A ground-state bootstrap for a spin-½ chain with XX, XZ, ZX and Z terms

Each site n ∈ ℤ has a spin ½, with Pauli matrices Xₙ, Yₙ, Zₙ, and

H = Σₙ [−XₙXₙ₊₁ + 0.75 (XₙZₙ₊₁ + ZₙXₙ₊₁) − Zₙ].

Without a trial state, bound ⟨XₙXₙ₊₁⟩ and the energy per site, e, in every translation-invariant ground state.

Bounds are rounded outwards (lower ones down, upper ones up). Widths and percentages come from the printed bounds.

A ground state is stationary and no local operator A can lower its energy, so ⟨[H, A]⟩ = 0 and ⟨A†[H, A]⟩ ≥ 0. Here

[H, Xₙ] = 2i(−Yₙ + 0.75Xₙ₋₁Yₙ + 0.75YₙXₙ₊₁),
[H, Yₙ] = 2i(Xₙ − 0.75Xₙ₋₁Xₙ − Xₙ₋₁Zₙ + 0.75Zₙ₋₁Zₙ − 0.75XₙXₙ₊₁ − ZₙXₙ₊₁ + 0.75ZₙZₙ₊₁),
[H, Zₙ] = 2i(Xₙ₋₁Yₙ − 0.75Zₙ₋₁Yₙ + YₙXₙ₊₁ − 0.75YₙZₙ₊₁).

A semidefinite program over locally translation-invariant density matrices on three spins gives only ⟨XₙXₙ₊₁⟩ ≥ −1. Each line adds one equation, or the real part of one inequality, rescaled and with its strings translated to the origin. It was picked for its gain and brevity, from up to 12 violated ones tried at that step. Its value at the previous optimum and the program's new bound follow. Any last steps that gained almost nothing are left out.
- A = 2Z₂ − iX₁Y₂: ⟨8Z₁ + 40X₁X₂ − 21X₁Z₂ − 15Z₁X₂ − 16X₁X₃ + 12X₁Z₃⟩ ≥ 16 (was −56.00), and now ⟨XₙXₙ₊₁⟩ ≥ −0.222.
- A = 2Z₁X₂ + iZ₁Y₂: ⟨12X₁ + 20Z₁ + 40X₁X₂ − 3X₁Z₂ − 33Z₁X₂ − 16X₁X₂Z₃ + 12Z₁X₂Z₃⟩ ≥ 16 (was 5.30), and now ⟨XₙXₙ₊₁⟩ ≥ −0.181.
- A = Y₁: ⟨2X₁ − 3X₁X₂ − 2X₁Z₂ − 2Z₁X₂ + 3Z₁Z₂⟩ = 0 (was 1.36), and now ⟨XₙXₙ₊₁⟩ ≥ −0.137.
- A = X₁ + 2Z₁ + 2iX₁Y₂: ⟨16X₁ − 36Z₁ − 88X₁X₂ + 51X₁Z₂ + 3Z₁X₂ − 44Z₁Z₂⟩ ≤ 0 (was 21.53), and now ⟨XₙXₙ₊₁⟩ ≥ −0.088.

Starting afresh from ⟨XₙXₙ₊₁⟩ ≤ 1:
- A = Y₁: ⟨2X₁ − 3X₁X₂ − 2X₁Z₂ − 2Z₁X₂ + 3Z₁Z₂⟩ = 0 (was −3.00), and now ⟨XₙXₙ₊₁⟩ ≤ 0.968.
- A = Y₁Z₂: ⟨3Z₁ + 4X₁Z₂ − 3X₁X₂Z₃ − 4X₁Z₂Z₃ + 4Y₁Y₂X₃ − 3Y₁Y₂Z₃ + 3Z₁Z₂Z₃⟩ = 0 (was −1.58), and now ⟨XₙXₙ₊₁⟩ ≤ 0.958.
- A = 3X₁ − iY₁X₂: ⟨12X₁ + 22Z₁ + 4X₁X₂ − 15X₁Z₂ − 18Z₁X₂ − 9X₁X₃⟩ ≥ 9 (was 8.62), and now ⟨XₙXₙ₊₁⟩ ≤ 0.952.

Starting afresh from e ≤ 1.801:
- A = X₁X₂ + iY₁X₂: ⟨12X₁ + 16Z₁ + 8X₁X₂ − 9X₁Z₂ − 15Z₁X₂ − 8Z₁Z₂ + 6Z₁Z₂X₃⟩ ≥ 8 (was −33.38), and now e ≤ 0.227.
- A = Z₁ − 2Z₂ + 2iX₁Y₂: ⟨32Z₁ + 72X₁X₂ − 51X₁Z₂ + 16Y₁Y₂ − 15Z₁X₂ + 16Z₁Z₂ − 32X₁X₃ + 24X₁Z₃⟩ ≥ 32 (was −60.77), and now e ≤ −0.069.
- A = 2Y₂ + iY₁Y₂ − 2iZ₁Z₂: ⟨4X₁ − 12Z₁ − 36X₁X₂ + 23X₁Z₂ + 12Y₁Y₂ + 31Z₁X₂ − 16X₁X₃ + 6X₁Z₃ − 10Z₁X₃ + 12Z₁Z₃⟩ ≤ −12 (was 12.04), and now e ≤ −0.243.

The state may be averaged over complex conjugation and over the Pauli strings that commute with H, which settles many equations. With the remaining ones that fit the window (for single strings A within it), and the inequalities of all A on k adjacent spins, the bounds are as follows. Widths are those of e, relative to the estimate |e| ≈ 1.9821 from the trial state below.

spins | k | equations | ⟨XₙXₙ₊₁⟩ | e | width / |e| | time
3 | 2 | 5 | 0.399 to 0.906 | −1.984 to −0.981 | 51% | 0.09 s
4 | 3 | 22 | 0.552 to 0.885 | −1.983 to −1.077 | 46% | 0.9 s
5 | 3 | 92 | 0.55234 to 0.826 | −1.983 to −1.231 | 38% | 3 s
6 | 3 | 376 | 0.55236 to 0.566 | −1.983 to −1.947 | 1.8% | 54 s

A matrix-product state of bond dimension 8 has ⟨XₙXₙ₊₁⟩ = 0.55237 and proves e ≤ −1.9821. On five spins:

conditions | ⟨XₙXₙ₊₁⟩
equations only | −0.686 to 0.889
equations, k = 1 | 0.135 to 0.889
equations, k = 2 | 0.537 to 0.886
equations, k = 3 | 0.55234 to 0.826
e ≤ −1.9821 only | 0.5489 to 0.5557
equations, k = 3, e ≤ −1.9821 | 0.55234 to 0.55238

The interval from commutators, of width 0.27366, is 40 times wider than the one from the trial energy, of width 0.0068. Without a trial state, the best bounds are 0.55236 ≤ ⟨XₙXₙ₊₁⟩ ≤ 0.566 and −1.983 ≤ e ≤ −1.947. They come from the first table's row for six spins. The programs' certificates are not printed.